Weighted cluster bounds for the Kondo lattice model on the zigzag ladder at n = 5/8

Spin-½ electrons move on an infinite one-dimensional lattice. Each site i also has a localized spin ½, labelled i′. The bonds are of two types:
  α (first neighbours): j–(j+1), with t = 1
  β (second neighbours): j–(j+2), with t = −0.5
Each site has four bonds.

  H = −Σ_bonds t T_ij + Σ_sites J_K S_i·S_i′,

with T_ij = Σ_σ (c†_iσ c_jσ + h.c.), n_i = n_i↑ + n_i↓ and S_i the spin at i. Here J_K = 6. There are n = 5/8 electrons per site, and e is the ground-state energy per site. How well do clusters of 2 to 5 sites, and stars, bound e from below?

Bounds are rounded outwards (lower ones down, upper ones up), and levels are rounded down unless marked “about”. Unless stated otherwise, gaps and percentages come from the printed numbers.

Single bonds. Sharing each site's terms equally among its bonds writes H − μ Σ n_i, with μ = −3.6, as a sum of two-site operators h.
  α, 1 per cell: h = −T_12 + 1.5(S_1·S_1′ + S_2·S_2′) + 0.9(n_1 + n_2). With N = 0 to 4 electrons the lowest levels are 0, 0.525 − 0.25√37 ≥ −0.9957, −0.9711, 2.325 − 0.25√37 ≥ 0.8043 and 3.6.
  β, 1 per cell: h = 0.5 T_12 + 1.5(S_1·S_1′ + S_2·S_2′) + 0.9(n_1 + n_2). The levels are 0, 0.525 − 0.25√19 ≥ −0.5648, −0.5676, 2.325 − 0.25√19 ≥ 1.2352 and 3.6.
A cell has ⟨Σ n_i⟩ = 0.625, so e ≥ −0.9957 − 0.5676 − 3.6 × 0.625 = −3.8133.

Stars. Give each site its own terms, with μ = −4, and half of each of its bonds. Its neighbours then enter through a single orbital 2, with hopping ½√(Σt²).
  Σt² = 2 × 1² + 2 × 0.5², so h = −√0.625 T_12 + 6 S_1·S_1′ + 4 n_1, with lowest levels 0, −0.25 − 0.25√11 ≥ −1.0792, −0.9422, 3.75 − 0.25√299 ≥ −0.5730 and 8 for N = 0 to 4.
So e ≥ −1.0792 − 4 × 0.625 = −3.5792.

Upper bounds come from trial states. Uncorrelated sites, filled at random so as to minimize just the on-site terms, have energy −2.8125. A Fermi sea among frozen local spins (a net spin of 0.19 per site) gives e ≤ −1.6381. Matrix-product states of bond dimension 16, 40 and 100 give e ≤ −3.2607, −3.2658 and −3.2673. A gap is the distance from a lower bound to −3.2673, relative to the energy −2.8125 + 3.2673 = 0.4548 gained over the uncorrelated sites.

Anderson's clusters. Averaging a ground state over the lattice's symmetries keeps its energy and gives equivalent terms equal means. So if a cluster operator h has the same total coefficient, for each type of term, as one cell of H − μ Σ n_i, then e − 0.625μ = ⟨h⟩, which is at least the lowest level λ of h over all sectors of particle number and Sᶻ. Each bound has its own best μ, and a cluster's means refer to a mixture of the lowest states of h with the right density. The table gives the lower bound on e when each total is shared equally, and when the shares are optimized.
row | sites | shape | bonds | largest sector | equal weights | optimized | gap | seconds
(a) | 0 1 2 | triangle | 2α 1β | 56 | −3.4651 | −3.4651 | 43% | <0.1
(b) | 0 1 2 3 | two triangles | 3α 2β | 346 | −3.3562 | −3.3536 | 19% | 0.2
(c) | 0 1 2 3 4 | three triangles | 4α 3β | 2252 | −3.3423 | −3.3279 | 13% | 1

Number the sites as listed, from 1. Row (b) has bonds α 12 23 34, β 13 24. Its optimized weights, at μ = −4.444, round to
  h = −0.612(T_12 + T_34)/2 − 0.388 T_23 + 0.5(T_13 + T_24)/2 + 2.747(S_1·S_1′ + S_4·S_4′)/2 + 3.253(S_2·S_2′ + S_3·S_3′)/2 + 2.031(n_1 + n_4)/2 + 2.413(n_2 + n_3)/2.
With 0, 1, 2, … electrons the lowest levels are about 0.00, −0.38, −0.576, −0.576, −0.26, 1.68, 3.69, 6.02, 8.89. The proved minimum gives e ≥ −0.5763 − 4.444 × 0.625 = −3.3538. A separate certificate, not shown, has less rounded coefficients, and its own minimum over all particle numbers gives −3.3536.

Row (c) has bonds α 12 23 34 45, β 13 24 35. In its certificate, at μ = −4.251, h is the sum over rows of the coefficient times the average of the operators.
operators | equal share | mean at equal shares (uncertified) | optimized coefficient, rounded
T_ij on α bonds, total −1:
  T_12, T_45 | 1/2 | 0.55 | −0.354
  T_23, T_34 | 1/2 | 0.38 | −0.646
T_ij on β bonds, total 0.5:
  T_13, T_35 | 2/3 | −0.31 | 0.308
  T_24 | 1/3 | −0.25 | 0.192
S_i·S_i′, total 6:
  S_1·S_1′, S_5·S_5′ | 2/5 | −0.46 | 1.868
  S_2·S_2′, S_4·S_4′ | 2/5 | −0.43 | 2.871
  S_3·S_3′ | 1/5 | −0.50 | 1.261
n_i, total 4.251:
  n_1, n_5 | 2/5 | 0.62 | 1.303
  n_2, n_4 | 2/5 | 0.60 | 2.051
  n_3 | 1/5 | 0.67 | 0.897
The levels are about 0.00, −0.37, −0.57, −0.671, −0.671, −0.44, 0.89, 2.24, 4.00, 6.07, 8.50. The proved minimum gives e ≥ −0.6710 − 4.251 × 0.625 ≥ −3.3279. Equal weights let ⟨T_12⟩ exceed ⟨T_23⟩ by 0.17, and the optimum brings both to about 0.44.

Reweighting (c) gains 0.0144, or 19% of its gap at equal weights. By the unrounded bounds of separate runs, reweighting only T_ij gives 86% of that gain, only S_i·S_i′ gives 12% and only n_i gives 9%. Reweighting all but T_ij gives 22%, all but S_i·S_i′ gives 86% and all but n_i gives 87%.

The gap 0.0606 of (c) splits among the terms of H by the difference of their uncertified means:
term | coefficient per site | mean in the bound | in the best trial state | part of the gap
T_ij on α bonds | −1 | 0.43738 | 0.41186 | 0.026
T_ij on β bonds | 0.5 | −0.28549 | −0.20252 | 0.041
S_i·S_i′ | 6 | −0.45795 | −0.45903 | −0.006

Result: −3.3279 ≤ e ≤ −3.2673, a gap of 13%. The lower bound comes from row (c), as worked above.